A ground-state mean from energy bounds: the XYZ model on a triangle

Each site has a spin ½ with Pauli matrices X, Y, Z, and a string is a product of these. Enclose ⟨O⟩ in any ground state, for
  (a) H = −4X₁X₂ − 4X₁X₃ − 4X₂X₃ − 2Y₁Y₂ − 2Y₁Y₃ − 2Y₂Y₃ + Z₁Z₂ + Z₁Z₃ + Z₂Z₃
    O = Y₁Y₂ + Y₁Y₃ + Y₂Y₃
  (b) H = −X₁X₂ − X₁X₃ − X₂X₃ − 2Y₁Y₂ − 2Y₁Y₃ − 2Y₂Y₃ + Z₁Z₂ + Z₁Z₃ + Z₂Z₃
    O = Y₁Y₂ + Y₁Y₃ + Y₂Y₃
  (c) H = −X₁X₂ − X₁X₃ − X₂X₃ − 3Y₁Y₂ − 3Y₁Y₃ − 3Y₂Y₃ + Z₁Z₂ + Z₁Z₃ + Z₂Z₃
    O = Y₁Y₂ + Y₁Y₃ + Y₂Y₃

Bounds are rounded outwards (lower ones down, upper ones up). Percentages come from the rounded numbers as printed.

(a) For an upper bound, take the state (unnormalized, with Z = 1 on ↑):
  6|↑↑↓⟩ + 6|↑↓↑⟩ − |↑↓↓⟩ + 6|↓↑↑⟩ − |↓↑↓⟩ − |↓↓↑⟩ + 2|↓↓↓⟩ on sites 1, 2 and 3, with ⟨X₁X₂⟩ = ⟨X₁X₃⟩ = ⟨X₂X₃⟩ = 98/115, ⟨Y₁Y₂⟩ = ⟨Y₁Y₃⟩ = ⟨Y₂Y₃⟩ = 10/23, ⟨Z₁Z₂⟩ = ⟨Z₁Z₃⟩ = ⟨Z₂Z₃⟩ = −33/115
This gives ⟨H⟩ = −4·(98/115) − 4·(98/115) − 4·(98/115) − 2·(10/23) − 2·(10/23) − 2·(10/23) − 33/115 − 33/115 − 33/115 = −315/23 ≤ −13.6956.

If K = H + λO has ⟨K⟩ ≥ L in every state, then in a ground state λ⟨O⟩ is at least L minus the trial energy.

For λ = 1/2, K = −4X₁X₂ − 4X₁X₃ − 4X₂X₃ − (3/2)Y₁Y₂ − (3/2)Y₁Y₃ − (3/2)Y₂Y₃ + Z₁Z₂ + Z₁Z₃ + Z₂Z₃. On any set of mutually anticommuting strings P, Σ⟨P⟩² ≤ 1, because the operator Σ⟨P⟩P has the mean Σ⟨P⟩² and squares to that same number. These inequalities can be added with weights. The weighted sets
  1 × {X₂X₃, Y₁Y₂, Z₁Z₃}
  1 × {X₁X₂, Y₁Y₃, Z₂Z₃}
  1 × {X₁X₃, Y₂Y₃, Z₁Z₂}
add up to ⟨X₁X₂⟩² + ⟨X₁X₃⟩² + ⟨X₂X₃⟩² + ⟨Y₁Y₂⟩² + ⟨Y₁Y₃⟩² + ⟨Y₂Y₃⟩² + ⟨Z₁Z₂⟩² + ⟨Z₁Z₃⟩² + ⟨Z₂Z₃⟩² ≤ 3. By Cauchy–Schwarz, with each squared coupling divided by its coefficient in that sum,
  ⟨K⟩² ≤ 3·(16 + 16 + 16 + (9/4)/1 + (9/4)/1 + (9/4)/1 + 1 + 1 + 1) = 693/4,
so ⟨O⟩ ≥ (−√(693/4) + 13.6956)/(1/2) ≥ 1.066.

For λ = −1/2, K = −4X₁X₂ − 4X₁X₃ − 4X₂X₃ − (5/2)Y₁Y₂ − (5/2)Y₁Y₃ − (5/2)Y₂Y₃ + Z₁Z₂ + Z₁Z₃ + Z₂Z₃. The weighted sets
  1 × {X₂X₃, Y₁Y₂, Z₁Z₃}
  1 × {X₁X₂, Y₁Y₃, Z₂Z₃}
  1 × {X₁X₃, Y₂Y₃, Z₁Z₂}
add up to ⟨X₁X₂⟩² + ⟨X₁X₃⟩² + ⟨X₂X₃⟩² + ⟨Y₁Y₂⟩² + ⟨Y₁Y₃⟩² + ⟨Y₂Y₃⟩² + ⟨Z₁Z₂⟩² + ⟨Z₁Z₃⟩² + ⟨Z₂Z₃⟩² ≤ 3. By Cauchy–Schwarz,
  ⟨K⟩² ≤ 3·(16 + 16 + 16 + (25/4)/1 + (25/4)/1 + (25/4)/1 + 1 + 1 + 1) = 837/4,
so ⟨O⟩ ≤ (√(837/4) − 13.6956)/(1/2) ≤ 1.540.

Hence 1.066 ≤ ⟨O⟩ ≤ 1.540, which is 7.9% of [−3, 3]. Numerically (uncertified) ⟨O⟩ ≈ 1.229.

(b) For an upper bound, take the state:
  |↑↑↑⟩ − 3|↑↓↓⟩ − 3|↓↑↓⟩ − 3|↓↓↑⟩ on sites 1, 2 and 3, with ⟨X₁X₂⟩ = ⟨X₁X₃⟩ = ⟨X₂X₃⟩ = 3/7, ⟨Y₁Y₂⟩ = ⟨Y₁Y₃⟩ = ⟨Y₂Y₃⟩ = 6/7, ⟨Z₁Z₂⟩ = ⟨Z₁Z₃⟩ = ⟨Z₂Z₃⟩ = −2/7
This gives ⟨H⟩ = −3/7 − 3/7 − 3/7 − 2·(6/7) − 2·(6/7) − 2·(6/7) − 2/7 − 2/7 − 2/7 = −51/7 ≤ −7.2857.

For λ = 1/2, K = −X₁X₂ − X₁X₃ − X₂X₃ − (3/2)Y₁Y₂ − (3/2)Y₁Y₃ − (3/2)Y₂Y₃ + Z₁Z₂ + Z₁Z₃ + Z₂Z₃. The weighted sets
  1 × {X₂X₃, Y₁Y₂, Z₁Z₃}
  1 × {X₁X₂, Y₁Y₃, Z₂Z₃}
  1 × {X₁X₃, Y₂Y₃, Z₁Z₂}
add up to ⟨X₁X₂⟩² + ⟨X₁X₃⟩² + ⟨X₂X₃⟩² + ⟨Y₁Y₂⟩² + ⟨Y₁Y₃⟩² + ⟨Y₂Y₃⟩² + ⟨Z₁Z₂⟩² + ⟨Z₁Z₃⟩² + ⟨Z₂Z₃⟩² ≤ 3. By Cauchy–Schwarz,
  ⟨K⟩² ≤ 3·(1 + 1 + 1 + (9/4)/1 + (9/4)/1 + (9/4)/1 + 1 + 1 + 1) = 153/4,
so ⟨O⟩ ≥ (−√(153/4) + 51/7)/(1/2) ≥ 2.202.

For λ = −1/2, K = −X₁X₂ − X₁X₃ − X₂X₃ − (5/2)Y₁Y₂ − (5/2)Y₁Y₃ − (5/2)Y₂Y₃ + Z₁Z₂ + Z₁Z₃ + Z₂Z₃. The weighted sets
  1 × {X₂X₃, Y₁Y₂, Z₁Z₃}
  1 × {X₁X₂, Y₁Y₃, Z₂Z₃}
  1 × {X₁X₃, Y₂Y₃, Z₁Z₂}
add up to ⟨X₁X₂⟩² + ⟨X₁X₃⟩² + ⟨X₂X₃⟩² + ⟨Y₁Y₂⟩² + ⟨Y₁Y₃⟩² + ⟨Y₂Y₃⟩² + ⟨Z₁Z₂⟩² + ⟨Z₁Z₃⟩² + ⟨Z₂Z₃⟩² ≤ 3. By Cauchy–Schwarz,
  ⟨K⟩² ≤ 3·(1 + 1 + 1 + (25/4)/1 + (25/4)/1 + (25/4)/1 + 1 + 1 + 1) = 297/4,
so ⟨O⟩ ≤ (√(297/4) − 51/7)/(1/2) ≤ 2.663.

Hence 2.202 ≤ ⟨O⟩ ≤ 2.663, which is 7.7% of [−3, 3]. Numerically ⟨O⟩ ≈ 2.512.

(c) For an upper bound, take the state:
  |↑↑↑⟩ − 2|↑↓↓⟩ − 2|↓↑↓⟩ − 2|↓↓↑⟩ on sites 1, 2 and 3, with ⟨X₁X₂⟩ = ⟨X₁X₃⟩ = ⟨X₂X₃⟩ = 4/13, ⟨Y₁Y₂⟩ = ⟨Y₁Y₃⟩ = ⟨Y₂Y₃⟩ = 12/13, ⟨Z₁Z₂⟩ = ⟨Z₁Z₃⟩ = ⟨Z₂Z₃⟩ = −3/13
This gives ⟨H⟩ = −4/13 − 4/13 − 4/13 − 3·(12/13) − 3·(12/13) − 3·(12/13) − 3/13 − 3/13 − 3/13 = −129/13 ≤ −9.9230.

For λ = 1/2, K = −X₁X₂ − X₁X₃ − X₂X₃ − (5/2)Y₁Y₂ − (5/2)Y₁Y₃ − (5/2)Y₂Y₃ + Z₁Z₂ + Z₁Z₃ + Z₂Z₃. The weighted sets
  1 × {X₂X₃, Y₁Y₂, Z₁Z₃}
  1 × {X₁X₂, Y₁Y₃, Z₂Z₃}
  1 × {X₁X₃, Y₂Y₃, Z₁Z₂}
add up to ⟨X₁X₂⟩² + ⟨X₁X₃⟩² + ⟨X₂X₃⟩² + ⟨Y₁Y₂⟩² + ⟨Y₁Y₃⟩² + ⟨Y₂Y₃⟩² + ⟨Z₁Z₂⟩² + ⟨Z₁Z₃⟩² + ⟨Z₂Z₃⟩² ≤ 3. By Cauchy–Schwarz,
  ⟨K⟩² ≤ 3·(1 + 1 + 1 + (25/4)/1 + (25/4)/1 + (25/4)/1 + 1 + 1 + 1) = 297/4,
so ⟨O⟩ ≥ (−√(297/4) + 9.923)/(1/2) ≥ 2.612.

For λ = −1/2, K = −X₁X₂ − X₁X₃ − X₂X₃ − (7/2)Y₁Y₂ − (7/2)Y₁Y₃ − (7/2)Y₂Y₃ + Z₁Z₂ + Z₁Z₃ + Z₂Z₃. The weighted sets
  1 × {X₂X₃, Y₁Y₂, Z₁Z₃}
  1 × {X₁X₂, Y₁Y₃, Z₂Z₃}
  1 × {X₁X₃, Y₂Y₃, Z₁Z₂}
add up to ⟨X₁X₂⟩² + ⟨X₁X₃⟩² + ⟨X₂X₃⟩² + ⟨Y₁Y₂⟩² + ⟨Y₁Y₃⟩² + ⟨Y₂Y₃⟩² + ⟨Z₁Z₂⟩² + ⟨Z₁Z₃⟩² + ⟨Z₂Z₃⟩² ≤ 3. By Cauchy–Schwarz,
  ⟨K⟩² ≤ 3·(1 + 1 + 1 + (49/4)/1 + (49/4)/1 + (49/4)/1 + 1 + 1 + 1) = 513/4,
so ⟨O⟩ ≤ (√(513/4) − 9.923)/(1/2) ≤ 2.804.

Hence 2.612 ≤ ⟨O⟩ ≤ 2.804, which is 3.2% of [−3, 3]. Numerically ⟨O⟩ ≈ 2.732.